Raising a lower bound with T1 and T2 operators, a few at a time: 6 electrons in 5 orbitals of vinyl acetate with its O3–C4–C5–H10 dihedral at 180°

Vinyl acetate (C₄H₆O₂, SMILES C=COC(C)=O, with its heavy atoms numbered from the left), turned about its C4–C5 bond so that the dihedral O3–C4–C5–H10 is 180° (from 59°). Bond lengths in Å: C4–C5 1.50; C4–O6 1.20. We keep 6 electrons in 5 localized RHF/6-31G orbitals, and freeze the other 40. Filled in the mean field: 1 = σ(C4–C5), 2 = π(C4–O6), 3 = p(O6). Empty: 4 = π*(C4–O6), 5 = σ*(C4–C5).

Let a_p and b_p remove an up and a down electron from orbital p, and E_pq = a_p†a_q + b_p†b_q. Then H = Σ h_pq E_pq + ½ Σ (pq|rs) (E_pq E_rs − δ_qr E_ps) is defined by these rounded integrals, with h_pq = h_qp and (pq|rs) = (qp|rs) = (rs|pq). Any others are set to zero. That can drop small repulsion integrals, apart from their mean field, which we add to h. With that and the rounding, this H is only a model of the active space. Energies are in millihartree.
h11 = −2821, h22 = −2983, h33 = −3021, h44 = −2422, h55 = −1817, h13 = −120, h15 = −273, h24 = 221, h35 = 78
(11|11) = 709, (11|22) = 349, (11|33) = 305, (11|44) = 453, (11|55) = 638, (22|22) = 598, (22|33) = 591, (22|44) = 505, (22|55) = 348, (33|33) = 737, (33|44) = 464, (33|55) = 312, (44|44) = 546, (44|55) = 442, (55|55) = 625
(12|12) = 11, (13|13) = 4, (14|14) = 32, (15|15) = 153, (23|23) = 28, (24|24) = 146, (25|25) = 8, (34|34) = 12, (35|35) = 16, (45|45) = 27
(11|13) = −6, (11|15) = 30, (11|24) = 95, (11|35) = 35, (22|13) = 16, (22|15) = 73, (22|24) = −105, (22|35) = −36, (33|13) = 18, (33|15) = 53, (33|24) = −151, (33|35) = −63, (44|13) = 12, (44|15) = 108, (44|24) = 20, (44|35) = −9, (55|13) = −6, (55|15) = 9, (55|24) = 83, (55|35) = 34
(12|14) = 18, (12|25) = 9, (12|45) = 16, (13|15) = 16, (13|24) = −2, (14|25) = 15, (14|45) = 28, (15|24) = 34, (15|35) = −7, (23|25) = −3, (23|34) = −16, (23|45) = 4, (24|35) = 35, (25|34) = 3, (25|45) = 13, (34|45) = −2

E₀ is the lowest energy of this finite-basis H for N↑ = 3 up and N↓ = 3 down electrons. Write u_p = a_p†a_p and d_p = b_p†b_p for the occupations. ⟨H⟩ is linear in the moments, the expectation values of normal-ordered products, which make up the reduced density matrices (RDMs). As H is real, we can take the state to be real, so that a product and its adjoint have the same moment. We also average every state over exchanging up and down, so that ⟨d1⟩ = ⟨u1⟩ and so on. Minimizing ⟨H⟩ over all values of the moments that meet a chosen set of necessary conditions is a semidefinite program, and gives a lower bound (the variational 2-RDM method, or bootstrap).

The N-representability conditions that we impose are:
- Sum rules: ⟨(N↑ − 3)X⟩ = ⟨(N↓ − 3)X⟩ = 0, where X is 1, a_p†a_q or b_p†b_q.
- The square O†O has ⟨O†O⟩ ≥ 0 for every real combination O of the operators in a chosen basis, so that their moment matrix ⟨A†B⟩ is positive semidefinite. It has a block for each way of changing N↑ and N↓, up to exchanging them: a†a (with b†b and 1), a†b, aa, ba, a†a†, a†b†, a and a†. Complete blocks give the P (pair), Q (hole pair) and G (particle–hole) conditions.

For a cubic operator O, the three-body terms cancel in the anticommutator {O†, O} = O†O + OO†, which we take as its square. So ⟨{O†, O}⟩ ≥ 0 is one more condition on the same moments (Erdahl). Cubic operators in the basis get blocks of their own, with entries ⟨{A†, B}⟩. The blocks are a†aa (with b†ba) and b†aa, which if complete give the T2 condition, and aaa and baa, which give T1. As in the T2′ condition, block a†aa can also take linear operators L′ and L″, through ⟨(O + L′)†(O + L′) + (O + L″)(O + L″)†⟩ ≥ 0.

This H is small enough to diagonalize, so we do that first. To make a trial state, we take the main kets of the exact lowest state, and optimize and round their amplitudes. This trial state, which we don't normalize, gives an upper bound. In its kets, pq creates the singlet pair a_p†b_q† + a_q†b_p†, and pp creates a_p†b_p†.
ψ = 1000|11 22 33⟩ − 153|11 33 44⟩ − 79|22 33 55⟩ + 31|11 24 33⟩ − 20|11 24 35⟩ + 17|12 33 45⟩ − 17|22 33 44⟩ + 13|33 44 55⟩ − 9|11 22 44⟩ − 9|13 22 55⟩ + 8|11 35 44⟩ − 7|11 22 55⟩ + 6|11 22 35⟩ − 4|15 24 33⟩ + 4|15 33 44⟩ − 4|24 33 55⟩ − 3|15 22 33⟩ + 2|11 24 55⟩
Its energy is U ≈ −10751.852, and its correlation energy, counted from its first ket, is 40. The orbitals hold 1.99, 1.95, 2.00, 0.05 and 0.02 electrons, each rounded separately. By the gap we mean U minus the lower bound, and by a gain or loss a rise or fall of the lower bound. We also use E₀ to judge our progress and decide when to stop.

We start with every linear and quadratic operator in the basis. The bound is then −10753.732.

At each step we look for single operators or small groups that would rule out the current minimizer, and shortlist them, mainly by cheap estimates that use ψ. We try each candidate by solving again, and keep the one that raises the bound most per operator. Those that we show or work through are picked afterwards: the winner, and a sample that favours large gains and violations. Choices are made before rounding, and ties or very near ties are broken arbitrarily. Gains, losses and computed bounds follow from the rounded gaps, so a very small gain or loss shows as zero. Moments, matrix entries, weights and other diagnostics are each rounded from unrounded values, so they can disagree in the last digits, or show as zero when small. Numbers are computed in floating point unless they are called proved. Proved bounds are rounded outwards, and the windows between them come from the printed numbers, as do percentages. By the minimizer we mean the optimal moments, taken near their analytic centre if they aren't unique.

In tables, O combines the new operators, and perhaps some already in the basis, so that its square has a negative average at the minimizer.

Steps 1 to 3, showing only what we keep:
step | gap | add | O | ⟨{O†, O}⟩ | in ψ | gain
1 | 1.880 | b1†a5a2, b2†a5a1, b2†a4a2 | b2†a4a2 − 0.8 b2†a5a1 − 0.3 b1†a5a2 | −0.0015 | 0.00069 | 0.417
2 | 1.463 | b4†a3a1 | b2†a5a1 + 0.1 b1†a5a2 − 0.03 b4†a3a1 | −0.00042 | 0.00026 | 0.212
3 | 1.251 | b5†a2a1 | b2†a5a1 + b2†a4a2 + 0.04 b5†a2a1 | −0.00077 | 0.0010 | 0.116

The dual solution is a certificate: it writes ⟨H⟩ as the bound plus nonnegative terms, such as weighted squares. A term's slack is its value in ψ, so the slacks add up to the gap and show where the bound, or ψ, falls short. In a tight certificate, an operator's square can therefore have a large weight only if the operator nearly annihilates ψ. A certificate's split into squares isn't unique, so squares that we quote in different places can come from different splits. If a square averages to −v at the minimizer, forcing it up to zero should raise the bound by about kv²/2, where k is its stiffness. A new operator often gains more than that, since it allows other squares too. One extra solve gives the stiffness of every square: 1/k = gᵀ(∇²Φ)⁻¹g, where g is the gradient of that average with respect to the independent moments, and Φ = −μ Σ log det is the interior-point solver's barrier, summed over the blocks and scalar inequalities, at the central path's point with μ = gap/200.

Step 4. The gap is 1.135. We try 31 candidates, and show 10.
Terms with most slack, taking at most one from each block: the square of a2†a4 + b2†b4 + 0.78 u5 − 1.47 + … with weight 161 has 0.19; the square of b2†a5a1 − 0.59 b2†a4a2 + 0.21 b1†a5a2 + … with weight 586 has 0.10; the square of a2†a4† + 0.41 a1†a5† + 0.03 a3†a5† + … with weight 678 has 0.10.
(a) The minimizer has ⟨u4⟩ = 0.0272 (0.0257 in ψ). For A = b4a4a2 and B = b1a2a1,
⟨{A†, A}⟩ = 1 − ⟨u2⟩ − 2⟨u4⟩ + ⟨u2u4⟩ + ⟨u2d4⟩ + ⟨u4d4⟩ = −0.00014
⟨{A†, B}⟩ = −⟨a1†b1†b4a4⟩ = 0.022, ⟨{B†, B}⟩ = 1 − 2⟨u1⟩ − ⟨u2⟩ + ⟨u1u2⟩ + ⟨u1d1⟩ + ⟨u1d2⟩ = 0.97
So O = A − 0.02B has ⟨{O†, O}⟩ = −0.00063, against 0.000088 in ψ.
Adding b1a2a1 and b4a4a2 would give the enlarged matrix the lowest eigenvalue −0.00064, whose eigenvector's square has stiffness 320000, which suggests a gain of 0.066. They gain 0.078, and separately they gain 0.000 and 0.008.
(b) The minimizer has ⟨a1†b2†b1a4⟩ = −0.0007 (−0.0001 in ψ; coefficient 72 in ⟨H⟩, counting every term with this moment). For A = b1†a2a1 and B = b2†a4a2,
⟨{A†, A}⟩ = ⟨u1⟩ + ⟨u1u2⟩ − ⟨u1d1⟩ − ⟨u1d2⟩ = −0.00007
⟨{A†, B}⟩ = ⟨a1†b2†b1a4⟩ = −0.00069, ⟨{B†, B}⟩ = ⟨u2⟩ + ⟨u2u4⟩ − ⟨u2d2⟩ − ⟨u2d4⟩ = 0.0010
So O = A + 0.5B has ⟨{O†, O}⟩ = −0.00051, against 0.00016 in ψ.
Adding b1†a2a1 would give eigenvalue −0.00057 and stiffness 390000, so we expect 0.063. It gains 0.057.
(c) The minimizer has ⟨u4d5⟩ = 0.0036 (0.0014 in ψ). For A = b4†a5a1, B = b2†a3a1 and C = b1†a5a4,
⟨{A†, A}⟩ = ⟨u4⟩ + ⟨u1u5⟩ − ⟨u1d4⟩ − ⟨u4d5⟩ = 0.0000
⟨{A†, B}⟩ = −⟨a2†b5†b3a4⟩ = −0.0037, ⟨{B†, B}⟩ = ⟨u2⟩ + ⟨u1u3⟩ − ⟨u1d2⟩ − ⟨u2d3⟩ = 0.024
⟨{A†, C}⟩ = −⟨a1†b1†b4a4⟩ = 0.022, ⟨{B†, C}⟩ = 0, ⟨{C†, C}⟩ = ⟨u1⟩ − ⟨u1d4⟩ − ⟨u1d5⟩ + ⟨u4u5⟩ = 0.97
So O = A + 0.2B − 0.02C has ⟨{O†, O}⟩ = −0.0010, against 0.00022 in ψ.
Adding b1†a5a4, b2†a3a1 and b4†a5a1 would give eigenvalue −0.0011 and stiffness 340000, so we expect 0.21. They gain 0.368, and separately they gain 0.022, 0.062 and 0.063.
Gains from other candidates: b4†b1a5 → 0.003; b1†a4a1 → 0.036; b1†a4a1, b4†a4a2 and b5†a5a2 → 0.152; b2†a3a1 → 0.062; b4†a5a1 → 0.063; b4†a5a3 → 0.009; b4a4a2 → 0.008.
We keep b1†a5a4, b2†a3a1 and b4†a5a1. To see why b4†a5a1 and b1†a5a4 go together, note that (b4†a5a1)†|22 33 44⟩ = −(b1†a5a4)†|11 22 33⟩. These kets have amplitudes −17 and 1000 in ψ, so they cancel in the adjoint of b4†a5a1 − 0.017 b1†a5a4. Its square averages to 0.00055 in ψ, against 0.00083 for b4†a5a1 alone. The new certificate has b1†a5a4 in the square of b2†a4a2 + 0.71 b4†a5a1 − 0.48 b2†a5a1 − 0.018 b1†a5a4 + …, with weight 580, and its cross terms with b1†a5a4 supply 15 of the coefficient 64 of ⟨a1†b1†b4a4⟩ in ⟨H⟩.

Step 5. The gap is 0.767. We try 25 candidates, and show 8.
Slack in each block or other part of the certificate, leaving out any that rounds to zero: a†a 0.29, a†b 0.15, ba 0.06, a†a† 0.09, a†b† 0.11, b†aa 0.07.
Terms with most slack: the square of a2†a4 + b2†b4 + 0.56 u1 − 1.48 + … with weight 207 has 0.11; the square of a1†b1 − 0.85 a4†b4 + 0.72 a5†b5 − 0.51 a3†b5 + … with weight 35 has 0.10; the square of b2†a4a2 + 0.71 b4†a5a1 − 0.27 b2†a5a1 − 0.17 b1†a5a2 + … with weight 596 has 0.06.
(a) The minimizer has ⟨a1†b2†b1a4⟩ = −0.0007 (−0.0001 in ψ; coefficient 72 in ⟨H⟩). For A = b1†a2a1 and B = b2†a4a2,
⟨{A†, A}⟩ = ⟨u1⟩ + ⟨u1u2⟩ − ⟨u1d1⟩ − ⟨u1d2⟩ = −0.00009
⟨{A†, B}⟩ = ⟨a1†b2†b1a4⟩ = −0.00070, ⟨{B†, B}⟩ = ⟨u2⟩ + ⟨u2u4⟩ − ⟨u2d2⟩ − ⟨u2d4⟩ = 0.0008
So O = A + 0.5B has ⟨{O†, O}⟩ = −0.00059, against 0.00016 in ψ.
Adding b1†a2a1 would give eigenvalue −0.00063 and stiffness 390000, so we expect 0.077. It gains 0.077.
(b) The minimizer has ⟨a1†b4†b1a4⟩ = −0.0009 (−0.0001 in ψ; coefficient 64 in ⟨H⟩) and ⟨u4d4⟩ = 0.0246 (0.0233 in ψ). For A = b1†a2a1, B = b4†a4a2 and C = b5†a5a2,
⟨{A†, A}⟩ = ⟨u1⟩ + ⟨u1u2⟩ − ⟨u1d1⟩ − ⟨u1d2⟩ = −0.0001
⟨{A†, B}⟩ = ⟨a1†b4†b1a4⟩ = −0.0009, ⟨{B†, B}⟩ = ⟨u4⟩ + ⟨u2u4⟩ − ⟨u2d4⟩ − ⟨u4d4⟩ = 0.0006
⟨{A†, C}⟩ = ⟨a1†b5†b1a5⟩ = 0.0002, ⟨{B†, C}⟩ = −⟨a4†b5†b4a5⟩ = 0.000, ⟨{C†, C}⟩ = ⟨u5⟩ + ⟨u2u5⟩ − ⟨u2d5⟩ − ⟨u5d5⟩ = 0.00
So O = A + 0.7B − 0.1C has ⟨{O†, O}⟩ = −0.0011, against 0.00030 in ψ.
Adding b1†a2a1, b4†a4a2 and b5†a5a2 would give eigenvalue −0.0012 and stiffness 380000, so we expect 0.27. They gain 0.145, and separately they gain 0.077, 0.025 and 0.013.
Gains from other candidates: b1†a2a1, b1†a4a1 and b4†a4a2 → 0.194; b1†a2a1 and b4†a4a2 → 0.118; b1†a4a1 → 0.031; b3†a4a1 → 0.018; b4†a5a3 → 0.010; b5†a5a2 → 0.013.
We keep b1†a2a1, which takes two electrons from σ(C4–C5) and π(C4–O6) and puts one into σ(C4–C5).

Step 6. The gap is 0.690. We try 23 candidates, and show 6.
(a) The minimizer has ⟨u1u4⟩ = 0.0244 (0.0249 in ψ) and ⟨a1†b5†b4a4⟩ = −0.0005 (0.0000 in ψ; coefficient 112 in ⟨H⟩). For A = b1†a4a1, B = b4†a5a1, C = b1†a5a2 and D = b1†a5a4,
⟨{A†, A}⟩ = ⟨u1⟩ + ⟨u1u4⟩ − ⟨u1d1⟩ − ⟨u1d4⟩ = 0.00068
⟨{A†, B}⟩ = −⟨a1†b5†b4a4⟩ = 0.00049, ⟨{B†, B}⟩ = ⟨u4⟩ + ⟨u1u5⟩ − ⟨u1d4⟩ − ⟨u4d5⟩ = 0.0009
⟨{A†, C}⟩ = ⟨a1†a4†a5a2⟩ = −0.0052, ⟨{B†, C}⟩ = −⟨a1†b1†b4a2⟩ = −0.0002, ⟨{C†, C}⟩ = ⟨u1⟩ − ⟨u1d2⟩ − ⟨u1d5⟩ + ⟨u2u5⟩ = 0.029
⟨{A†, D}⟩ = ⟨d1a1†a5⟩ − ⟨u4a1†a5⟩ = −0.004, ⟨{B†, D}⟩ = −⟨a1†b1†b4a4⟩ = 0.017, ⟨{C†, D}⟩ = −⟨d1a2†a4⟩ + ⟨u5a2†a4⟩ = −0.025, ⟨{D†, D}⟩ = ⟨u1⟩ − ⟨u1d4⟩ − ⟨u1d5⟩ + ⟨u4u5⟩ = 0.97
So O = A − 0.5B + 0.2C + 0.02D has ⟨{O†, O}⟩ = −0.00078, against 0.00046 in ψ.
Adding b1†a4a1 would give eigenvalue −0.00088 and stiffness 140000, so we expect 0.054. It gains 0.060.
(b) The minimizer has ⟨u4d4⟩ = 0.0245 (0.0233 in ψ) and ⟨a1†b4†b1a4⟩ = −0.0005 (−0.0001 in ψ; coefficient 64 in ⟨H⟩). For A = b4†a4a2, B = b1†a2a1 and C = b1†a5a4,
⟨{A†, A}⟩ = ⟨u4⟩ + ⟨u2u4⟩ − ⟨u2d4⟩ − ⟨u4d4⟩ = 0.00053
⟨{A†, B}⟩ = ⟨a1†b4†b1a4⟩ = −0.00049, ⟨{B†, B}⟩ = ⟨u1⟩ + ⟨u1u2⟩ − ⟨u1d1⟩ − ⟨u1d2⟩ = 0.00023
⟨{A†, C}⟩ = ⟨a1†b2†b5a4⟩ = −0.020, ⟨{B†, C}⟩ = ⟨a1†a2†a5a4⟩ = 0.003, ⟨{C†, C}⟩ = ⟨u1⟩ − ⟨u1d4⟩ − ⟨u1d5⟩ + ⟨u4u5⟩ = 0.97
So O = A + 0.9B + 0.02C has ⟨{O†, O}⟩ = −0.00047, against 0.00029 in ψ.
Adding b4†a4a2 would give eigenvalue −0.00033 and stiffness 290000, so we expect 0.016. It gains 0.041.
Gains from other candidates: b1†a3a2 → 0.005; b3†a4a1 → 0.033; b4†a4a2 and b5†a4a1 → 0.068; b4†a4a2, b5†a4a1 and b5†a5a2 → 0.122.
We keep b1†a4a1, which takes two electrons from σ(C4–C5) and π*(C4–O6) and puts one into σ(C4–C5). The new certificate has b1†a4a1 in the square of b2†a5a1 − 0.91 b4†a5a1 − 0.58 b2†a4a2 + 0.41 b1†a4a1 + …, with weight 141, and its cross terms with b1†a4a1 supply 106 of the coefficient 112 of ⟨a1†b5†b4a4⟩ in ⟨H⟩.

Step 7. The gap is 0.630. We try 22 candidates, and show 6.
The minimizer has ⟨u4d4⟩ = 0.0244 (0.0233 in ψ) and ⟨a1†b4†b1a4⟩ = −0.0006 (−0.0001 in ψ; coefficient 64 in ⟨H⟩). For A = b4†a4a2, B = b1†a2a1 and C = b1†a5a4,
⟨{A†, A}⟩ = ⟨u4⟩ + ⟨u2u4⟩ − ⟨u2d4⟩ − ⟨u4d4⟩ = 0.00057
⟨{A†, B}⟩ = ⟨a1†b4†b1a4⟩ = −0.00056, ⟨{B†, B}⟩ = ⟨u1⟩ + ⟨u1u2⟩ − ⟨u1d1⟩ − ⟨u1d2⟩ = 0.00026
⟨{A†, C}⟩ = ⟨a1†b2†b5a4⟩ = −0.020, ⟨{B†, C}⟩ = ⟨a1†a2†a5a4⟩ = 0.002, ⟨{C†, C}⟩ = ⟨u1⟩ − ⟨u1d4⟩ − ⟨u1d5⟩ + ⟨u4u5⟩ = 0.97
So O = A + 0.9B + 0.02C has ⟨{O†, O}⟩ = −0.00057, against 0.00029 in ψ.
Adding b4†a4a2 would give eigenvalue −0.00043 and stiffness 380000, so we expect 0.035. It gains 0.057.
Other candidates:
add | lowest eigenvector of the enlarged matrix | eigenvalue −v | eigenvector's square in ψ | k | kv²/2 | gain
b2†a5a3 | 0.7 b2†a4a2 + 0.4 b4†a5a1 − 0.4 b2†a5a1 − 0.3 b2†a5a3 + … | −0.000078 | 0.000090 | 1600000 | 0.005 | 0.020
b3†a4a3 | 0.9 b1†a4a1 + 0.4 b2†a4a2 − 0.2 b4†a5a1 + 0.1 b3†a4a3 + … | −0.000033 | 0.00011 | 580000 | <0.001 | 0.003
b4†a4a2, b5†a4a1, b5†a5a2 | 0.7 b4†a4a2 − 0.5 b5†a5a2 + 0.3 b1†a2a1 − 0.2 b5†a4a1 + … | −0.0010 | 0.00033 | 140000 | 0.070 | 0.105
b5†a4a1 | 0.8 b1†a4a1 + 0.4 b2†a5a1 − 0.3 b1†a2a1 − 0.05 b5†a4a1 + … | −0.000064 | 0.00014 | 840000 | 0.002 | 0.008
b1a3a2, b1a5a4 | b1a5a4 + 0.019 b1a3a2 | −0.00013 | 0.00013 | 310000 | 0.003 | 0.004
We keep b4†a4a2, which takes two electrons from π(C4–O6) and π*(C4–O6) and puts one into π*(C4–O6). Note that (b4†a4a2)†|12 33 45⟩ = −(b1†a5a4)†|11 22 33⟩. These kets have amplitudes 17 and 1000 in ψ, so they cancel in the adjoint of b4†a4a2 + 0.017 b1†a5a4. Its square averages to 0.00027 in ψ, against 0.00056 for b4†a4a2 alone. The new certificate has b4†a4a2 in the square of b2†a5a1 + 0.73 b2†a4a2 − 0.5 b4†a4a2 + 0.17 b1†a4a1 + …, with weight 303, and its cross terms with b4†a4a2 supply 52 of the coefficient 72 of ⟨a1†b2†b1a4⟩ in ⟨H⟩.

Step 8. The gap is 0.573. We try 21 candidates, and show 7.
Slack by part: a†a 0.21, a†b 0.07, ba 0.03, a†a† 0.06, a†b† 0.10, b†aa 0.10.
Terms with most slack: the square of a2†a4 + b2†b4 + 0.55 u1 − 1.47 + … with weight 214 has 0.10; the square of b4†a5a1 + 0.93 b2†a4a2 − 0.39 b2†a5a1 − 0.27 b1†a2a1 + … with weight 345 has 0.06.
(a) The minimizer has ⟨u4⟩ = 0.0266 (0.0257 in ψ) and ⟨u1d4⟩ = 0.02454 (0.02482 in ψ). For A = b1a5a4 and B = b1a3a2,
⟨{A†, A}⟩ = 1 − ⟨u1⟩ − ⟨u4⟩ − ⟨u5⟩ + ⟨u1d4⟩ + ⟨u1d5⟩ + ⟨u4u5⟩ = 0.00018
⟨{A†, B}⟩ = ⟨a2†a3†a5a4⟩ = −0.0184, ⟨{B†, B}⟩ = 1 − ⟨u1⟩ − ⟨u2⟩ − ⟨u3⟩ + ⟨u1d2⟩ + ⟨u1d3⟩ + ⟨u2u3⟩ = 0.97
So O = A + 0.02B has ⟨{O†, O}⟩ = −0.00017, against 0.00013 in ψ.
Adding b1a3a2 and b1a5a4 would give eigenvalue −0.00017 and stiffness 360000, so we expect 0.005. They gain 0.006, though neither helps alone.
(b) The minimizer has ⟨u4d4⟩ = 0.0242 (0.0233 in ψ) and ⟨a4†b5†b4a5⟩ = 0.0002 (0.0007 in ψ; coefficient 54 in ⟨H⟩). For A = b4†a4a2, B = b5†a5a2, C = b5†a4a1 and D = b3†a5a4,
⟨{A†, A}⟩ = ⟨u4⟩ + ⟨u2u4⟩ − ⟨u2d4⟩ − ⟨u4d4⟩ = 0.00069
⟨{A†, B}⟩ = −⟨a4†b5†b4a5⟩ = −0.00017, ⟨{B†, B}⟩ = ⟨u5⟩ + ⟨u2u5⟩ − ⟨u2d5⟩ − ⟨u5d5⟩ = 0.0015
⟨{A†, C}⟩ = −⟨a1†b4†b5a2⟩ = 0.0043, ⟨{B†, C}⟩ = ⟨a1†a4†a5a2⟩ = −0.0051, ⟨{C†, C}⟩ = ⟨u5⟩ + ⟨u1u4⟩ − ⟨u1d5⟩ − ⟨u4d5⟩ = 0.029
⟨{A†, D}⟩ = ⟨a2†b3†b4a5⟩ = −0.005, ⟨{B†, D}⟩ = −⟨a2†b3†b5a4⟩ = 0.021, ⟨{C†, D}⟩ = ⟨a1†b3†b5a5⟩ = 0.009, ⟨{D†, D}⟩ = ⟨u3⟩ − ⟨u3d4⟩ − ⟨u3d5⟩ + ⟨u4u5⟩ = 0.97
So O = A − 0.9B − 0.3C + 0.03D has ⟨{O†, O}⟩ = −0.0012, against 0.00094 in ψ.
Adding b3†a5a4, b5†a4a1 and b5†a5a2 would give eigenvalue −0.0010 and stiffness 140000, so we expect 0.070. They gain 0.081, and separately they gain 0.001, 0.014 and 0.017.
Gains from other candidates: b3†a4a1 → 0.029; b3†a5a4, b5†a4a1, b5†a5a2 and b5†a4a3 → 0.136; b5†a4a1 → 0.014; b5†a4a1 and b5†a5a2 → 0.048; b5†a5a4 → 0.028.
We keep b3†a5a4, b5†a4a1, b5†a5a2 and b5†a4a3.

Step 9. The gap is 0.437. We try 17 candidates, and show 10.
add | eigenvector | −v | in ψ | k | kv²/2 | gain
b1†a4a3 | 0.9 b2†a4a2 + 0.2 b5†a5a2 − 0.2 b4†a4a2 + 0.2 b1†a4a3 + … | −0.000032 | 0.000026 | 5800000 | 0.003 | 0.007
b2†a5a3 | 0.7 b2†a5a1 − 0.5 b2†a4a2 + 0.4 b2†a5a3 − 0.3 b5†a5a2 + … | −0.000080 | 0.000033 | 1400000 | 0.004 | 0.016
b3†a2a1 | 0.7 b1†a2a1 + 0.6 b3†a2a1 + 0.3 b4†a5a1 + 0.1 b2†a4a2 + … | −0.00011 | 0.00010 | 360000 | 0.002 | 0.006
b3†a4a2, b5†a4a2 | 0.7 b5†a4a2 + 0.7 b3†a4a2 | −0.000060 | 0.00036 | 200000 | <0.001 | 0.000
b3†a5a2, b5†a3a2, b5†a5a4 | 0.9 b5†a5a4 + 0.5 b2†a4a2 − 0.1 b4†a5a1 + 0.1 b5†a5a2 + … | −0.00060 | 0.000029 | 160000 | 0.029 | 0.095
b3†a4a3 | 0.8 b2†a4a2 − 0.5 b4†a5a1 + 0.3 b1†a4a1 + 0.2 b3†a4a3 + … | −0.000037 | 0.000043 | 3000000 | 0.002 | 0.008
b4†a5a3 | 0.8 b4†a5a1 − 0.5 b5†a5a2 + 0.2 b4†a4a2 − 0.2 b4†a5a3 + … | −0.00013 | 0.000063 | 4400000 | 0.037 | 0.045
b5†a3a2 | 0.9 b2†a4a2 + 0.4 b5†a5a2 − 0.2 b2†a5a1 − 0.007 b5†a3a2 + … | −0.000039 | 0.000037 | 8700000 | 0.007 | 0.015
b5†a5a4 | 0.8 b2†a4a2 + 0.6 b5†a5a4 − 0.2 b4†a5a1 − 0.07 b1†a5a2 + … | −0.00037 | 0.00026 | 160000 | 0.011 | 0.028
b5a2a1, b3a4a1, b5a3a2 | b5a2a1 − 0.1 b3a4a1 + 0.1 b5a3a2 | −0.00020 | 0.000073 | 810000 | 0.016 | 0.017
We keep b4†a5a3, which takes two electrons from p(O6) and σ*(C4–C5) and puts one into π*(C4–O6). Since b4†a5a3 takes an electron from the nearly empty σ*(C4–C5), and its adjoint puts an electron into the nearly full p(O6), both nearly annihilate ψ, and its square averages to only 0.0062 there. The new certificate has b4†a5a3 in the square of b4†a5a1 + 0.44 b2†a4a2 − 0.28 b5†a5a2 − 0.14 b4†a5a3 + …, with weight 464.

Step 10. The gap is 0.392. We try 16 candidates, and show 9.
Slack by part: a†a 0.181, a†b 0.026, ba 0.008, a†a† 0.041, a†b† 0.069, b†aa 0.067.
add | eigenvector | −v | in ψ | k | kv²/2 | gain
b1†a3a2 | 0.9 b1†a2a1 − 0.2 b1†a4a1 − 0.1 b4†a4a2 + 0.1 b1†a3a2 + … | −0.00010 | 0.000010 | 2900000 | 0.015 | 0.016
b2†a5a3 | 0.8 b2†a5a1 − 0.4 b2†a4a2 + 0.4 b2†a5a3 − 0.2 b4†a5a1 + … | −0.00012 | 0.000054 | 1100000 | 0.008 | 0.028
b3†a2a1 | 0.8 b1†a2a1 + 0.5 b3†a2a1 + 0.2 b2†a5a1 − 0.1 b1†a4a1 + … | −0.00014 | 0.000086 | 450000 | 0.004 | 0.012
b3†a4a1 | 0.7 b4†a5a1 + 0.5 b2†a4a2 − 0.4 b5†a5a2 + 0.1 b3†a4a1 + … | −0.000058 | 0.000035 | 1500000 | 0.003 | 0.013
b3†a5a2 | 0.9 b5†a5a2 + 0.3 b4†a4a2 + 0.3 b4†a5a1 + 0.05 b3†a5a2 + … | −0.000056 | 0.000021 | 6000000 | 0.009 | 0.012
b3†a5a2, b5†a5a4 | 0.7 b5†a5a4 + 0.6 b2†a4a2 + 0.3 b5†a5a2 − 0.1 b4†a5a1 + … | −0.00031 | 0.00015 | 140000 | 0.007 | 0.031
b5†a3a2 | 0.8 b2†a4a2 + 0.6 b5†a5a2 − 0.2 b2†a5a1 − 0.005 b5†a3a2 + … | −0.000020 | 0.000041 | 13000000 | 0.003 | 0.008
b5†a5a4 | 0.8 b2†a4a2 + 0.5 b5†a5a4 − 0.3 b4†a5a1 − 0.1 b4†a4a2 + … | −0.00017 | 0.00017 | 200000 | 0.003 | 0.013
b5a2a1, b3a4a1, b5a3a2 | b5a2a1 − 0.1 b3a4a1 + 0.1 b5a3a2 | −0.00018 | 0.000073 | 790000 | 0.013 | 0.013
We keep b2†a5a3, which takes two electrons from p(O6) and σ*(C4–C5) and puts one into π(C4–O6). Since b2†a5a3 takes an electron from the nearly empty σ*(C4–C5), and its adjoint puts an electron into the nearly full p(O6), both nearly annihilate ψ, and its square averages to only 0.0007 there. The new certificate has b2†a5a3 in the square of b4†a5a1 − 0.96 b2†a5a1 + 0.93 b2†a4a2 − 0.17 b2†a5a3 + …, with weight 335.

Step 11. The gap is 0.364. We try 15 candidates, and show 6.
add | eigenvector | −v | in ψ | k | kv²/2 | gain
b1†a4a3 | 0.8 b4†a4a2 − 0.5 b2†a4a2 − 0.1 b5†a5a2 − 0.1 b1†a4a3 + … | −0.000016 | 0.000023 | 8400000 | 0.001 | 0.002
b3†a5a2, b5†a3a2, b5†a5a4 | 0.8 b5†a5a4 + 0.6 b2†a4a2 + 0.1 b5†a5a2 + 0.1 b3†a5a2 + … | −0.00053 | 0.000035 | 120000 | 0.017 | 0.062
b3†a4a3 | 0.7 b2†a4a2 − 0.5 b4†a5a1 + 0.4 b1†a4a1 + 0.2 b3†a4a3 + … | −0.000030 | 0.000024 | 2000000 | 0.001 | 0.002
b5†a3a2 | 0.8 b2†a4a2 + 0.4 b5†a5a2 − 0.3 b2†a5a1 − 0.004 b5†a3a2 + … | −0.000017 | 0.000022 | 17000000 | 0.002 | 0.007
b5†a5a4 | 0.8 b2†a4a2 + 0.6 b5†a5a4 − 0.2 b2†a5a3 − 0.1 b4†a5a1 + … | −0.00033 | 0.00019 | 170000 | 0.009 | 0.019
b5a2a1, b3a4a1, b2a5a1 | 0.9 b5a2a1 + 0.4 b2a5a1 − 0.1 b3a4a1 | −0.00024 | 0.00020 | 230000 | 0.007 | 0.009
We keep b3†a5a2, b5†a3a2 and b5†a5a4. Note that b5†a5a4|11 24 35⟩ = b5†a3a2|11 22 33⟩. These kets have amplitudes −20 and 1000 in ψ, so they cancel in b5†a5a4 + 0.02 b5†a3a2. Its square averages to 0.00055 in ψ, against 0.00092 for b5†a5a4 alone.

Step 12. The gap is 0.302. We try 12 candidates, and show 5.
Terms with most slack: the square of a2†a4 + b2†b4 + 0.52 u1 − 1.32 + … with weight 220 has 0.09; the square of a3†a5† + 0.83 a2†a4† + 0.66 a1†a5† − 0.16 a1†a3† with weight 134 has 0.028.
add | eigenvector | −v | in ψ | k | kv²/2 | gain
b1†a3a2 | 0.9 b1†a2a1 − 0.4 b4†a4a2 − 0.2 b1†a4a1 + 0.1 b1†a3a2 + … | −0.000066 | 0.000010 | 3600000 | 0.008 | 0.011
b1†a4a3 | 0.6 b4†a4a2 − 0.4 b5†a5a4 − 0.4 b1†a4a1 − 0.2 b1†a4a3 + … | −0.000014 | 0.000022 | 7600000 | 0.001 | 0.003
b3†a2a1 | 0.7 b4†a4a2 + 0.5 b1†a2a1 + 0.3 b3†a2a1 + 0.2 b2†a5a1 + … | −0.000035 | 0.000020 | 830000 | 0.001 | 0.002
b3†a4a1 | 0.8 b1†a4a1 − 0.4 b2†a4a2 + 0.2 b1†a2a1 − 0.2 b3†a4a1 + … | −0.000083 | 0.000014 | 6100000 | 0.021 | 0.024
b3†a4a3 | 0.7 b1†a4a1 + 0.4 b3†a4a3 − 0.4 b2†a4a2 + 0.3 b5†a5a2 + … | −0.000064 | 0.000028 | 610000 | 0.001 | 0.008
We keep b3†a4a1, which takes two electrons from σ(C4–C5) and π*(C4–O6) and puts one into p(O6).

Step 13. The gap is 0.278. We try 18 candidates, and show 4.
Slack by part: a†a 0.114, a†b 0.019, ba 0.022, a†a† 0.034, a†b† 0.056, b†aa 0.033.
Gains from some candidates: b1†a3a2 → 0.008; b2†a2a1, b4†a4a1 and b4†a5a2 → 0.008; b3†a4a3 → 0.005; b5a2a1, b3a4a1 and b5a3a2 → 0.001.
A larger group can help where its members can't. So when progress is slow, we may also add many of a block's operators at once, and repeatedly drop those that the certificate needs least. Of the groups along the way that are small enough for one step (never over 14) and keep over 15% of the gain that the pruning starts with, we take the one that gains most per operator. Blocks that are hardly violated or lack fewer than four operators are left out. A dash means that the operators added gain too little to be worth pruning, or that pruning left no such group. In block a†aa the pruning starts from only 64 of the missing operators.
block | lowest eigenvalue if complete | missing operators | gain from all | group left by pruning | its gain | per operator
a†aa | −0.00075 | 185 | 0.238 | u1a5, u2a1, a2†a4a1, d1a5, d2a1, b2†b4a1, b2†b5a2, d3a5, b4†b5a4, d4a5, b5†b1a1, d5a1, d5a5 | 0.005 | 0.0004
b†aa | −0.00041 | 29 | 0.125 | b1†a5a1, b1†a5a3, b2†a2a1, b2†a4a1, b2†a5a2, b3†a5a1, b3†a4a2, b4†a4a1, b4†a3a2, b4†a5a2, b5†a3a1 | 0.064 | 0.0058
baa | −0.00037 | 50 | 0.133 | b1a2a1, b2a2a1, b3a2a1, b5a2a1, b1a3a1, b3a3a1, b1a4a1, b4a4a1, b5a4a1, b5a5a1, b5a5a2, b5a5a3, b2a5a4 | 0.037 | 0.0028
We keep b1†a3a2, which takes two electrons from π(C4–O6) and p(O6) and puts one into σ(C4–C5).

Steps 14 to 18, showing only what we keep:
step | gap | add | O | ⟨{O†, O}⟩ | in ψ | gain
14 | 0.270 | b3†a2a1 | (no short one found with round coefficients and a sizeable violation) | – | – | 0.005
15 | 0.265 | b3†a3a2 | (no short one found with round coefficients and a sizeable violation) | – | – | 0.008
16 | 0.257 | b3†a4a3 | (no short one found with round coefficients and a sizeable violation) | – | – | 0.005
17 | 0.252 | b1†a4a3 | (no short one found with round coefficients and a sizeable violation) | – | – | 0.005
18 | 0.247 | b1†a3a1, b2†a3a2, b3†a3a1, b4†a4a3, b5†a5a3 | b5†a5a3 − 0.7 b2†a3a2 + 0.7 b4†a4a3 − 0.5 b1†a3a1 − 0.3 b3†a3a1 | −0.00023 | 0.000048 | 0.025

At step 16 we also tried adding many operators at once and pruning them, but got no better small group. With 31 operators added, the bound is −10752.074 and the gap is 0.222. We stop here to keep the program small.

To judge what completing one block would gain, we can add up kv²/2 over the negative eigenvectors that it would have at the last minimizer:
block | lowest eigenvalue | Σ kv²/2 | gain
a†aa | −0.00063 | 0.40 | 0.182
b†aa | −0.00029 | 0.050 | 0.069
aaa | 0 | 0 | 0.000
baa | −0.00031 | 0.074 | 0.081
Completing every cubic block would leave a gap of 0.040.

To see which of the first 17 choices still matter, we take each out of the final basis in turn:
operators | gain when added | loss if removed now
b1†a5a2, b2†a5a1, b2†a4a2 | 0.417 | 0.191
b4†a3a1 | 0.212 | 0.028
b5†a2a1 | 0.116 | 0.027
b1†a5a4, b2†a3a1, b4†a5a1 | 0.368 | 0.171
b1†a2a1 | 0.077 | 0.053
b1†a4a1 | 0.060 | 0.039
b4†a4a2 | 0.057 | 0.121
b3†a5a4, b5†a4a1, b5†a5a2, b5†a4a3 | 0.136 | 0.146
b4†a5a3 | 0.045 | 0.007
b2†a5a3 | 0.028 | 0.008
b3†a5a2, b5†a3a2, b5†a5a4 | 0.062 | 0.102
b3†a4a1 | 0.024 | 0.021
b1†a3a2 | 0.008 | 0.006
b3†a2a1 | 0.005 | 0.015
b3†a3a2 | 0.008 | 0.006
b3†a4a3 | 0.005 | 0.012
b1†a4a3 | 0.005 | 0.008

A cheaper search takes the candidate with the highest score per operator at each step, without trying the others. Let −v be the lowest eigenvalue that the candidate's block would have at the minimizer, and s the average in ψ of that eigenvector's square. From the same start, each score picks up to 15 operators, and stops sooner if it finds no candidate that fits. These are its picks, and the gap after each:
By the violation v: b4†a4a2 and b5†a4a1 → 1.772; b1†a2a1 → 1.729; b1†a5a4, b2†a3a1 and b4†a5a1 → 1.133; b5†a5a2 → 1.061; b3†a5a4 → 0.942; b5†a5a4 → 0.904; b5†a4a3 → 0.748; b2†a4a2 → 0.689; b1†a5a2 → 0.635; b4†a5a3 → 0.551; b1†a4a1 → 0.521; b2†a5a1 → 0.468.
By the relative violation v/(v + s): b1†a2a1 → 1.852; b4†a4a2 → 1.823; b5†a4a1 → 1.729; b1†a3a2 → 1.719; b2†a4a2 → 1.670; b1†a4a1 → 1.637; b1†a5a2 → 1.538; b3†a2a1 → 1.496; b2†a5a1 → 1.239; b4†a3a1 → 1.047; b5†a2a1 → 0.924; b2†a3a1 → 0.868; b4†a5a1 → 0.701; b1†a5a4 → 0.547; b4†a5a3 → 0.515.
By their product v²/(v + s): b4†a4a2 and b5†a4a1 → 1.772; b1†a2a1 → 1.729; b1†a5a4, b2†a3a1 and b4†a5a1 → 1.133; b5†a5a2 → 1.061; b3†a5a4 → 0.942; b5†a4a3 → 0.783; b2†a4a2 → 0.741; b3†a5a2 and b5†a5a4 → 0.661; b1†a5a2 → 0.602; b4†a5a3 → 0.510; b1†a4a1 → 0.494.
By the estimate kv²/2, capped at gap × v/(v + s): b1†a5a1, b1†a4a2 and b2†a4a1 → 1.486; b2†a5a2 and b4†a5a4 → 1.364; b1a3a1, b5a5a1 and b5a5a3 → 1.218; b3a3a1 → 1.162; b5a3a1, b1a5a1, b3a5a1 and b3a5a3 → 1.016; b1a5a3 → 0.961; b4a5a4 → 0.853.
The search above left 0.437 after 15 operators.

The sum-of-squares certificate for the conditions that we chose, rounded to rational numbers and verified in exact arithmetic, proves E₀ ≥ −10752.075. These are some of its main squares:
weight | operator | slack
253 | a2†a4 + 0.9 b2†b4 + 0.5 u1 − 1.41 + … | 0.070
540 | b5†a5a4 + 0.36 b1†a4a1 − 0.32 b3†a3a2 + 0.26 b2†a4a2 + … | 0.009
531 | b2†a5a1 − 0.34 b1†a4a1 + 0.23 b2†a4a2 + 0.17 b3†a4a3 + … | 0.006
311 | b1†a4a1 − 0.44 b4†a5a1 − 0.31 b5†a5a2 − 0.16 b1†a2a1 + … | 0.008
261 | b4†a4a2 − 0.68 b5†a5a2 − 0.54 b4†a5a1 + 0.46 b1†a2a1 + … | 0.005
127 | b1†a2a1 + 0.88 b5†a5a2 + 0.82 b3†a4a3 + 0.57 b4†a5a1 + … | 0.009

With the trial state, we have proved −10752.075 ≤ E₀ ≤ −10751.852, a window of 0.223, or 0.56% of ψ's correlation energy. Our earlier diagonalization gave E₀ ≈ −10751.889, so the lower bound is off by 0.186 and the upper by 0.037.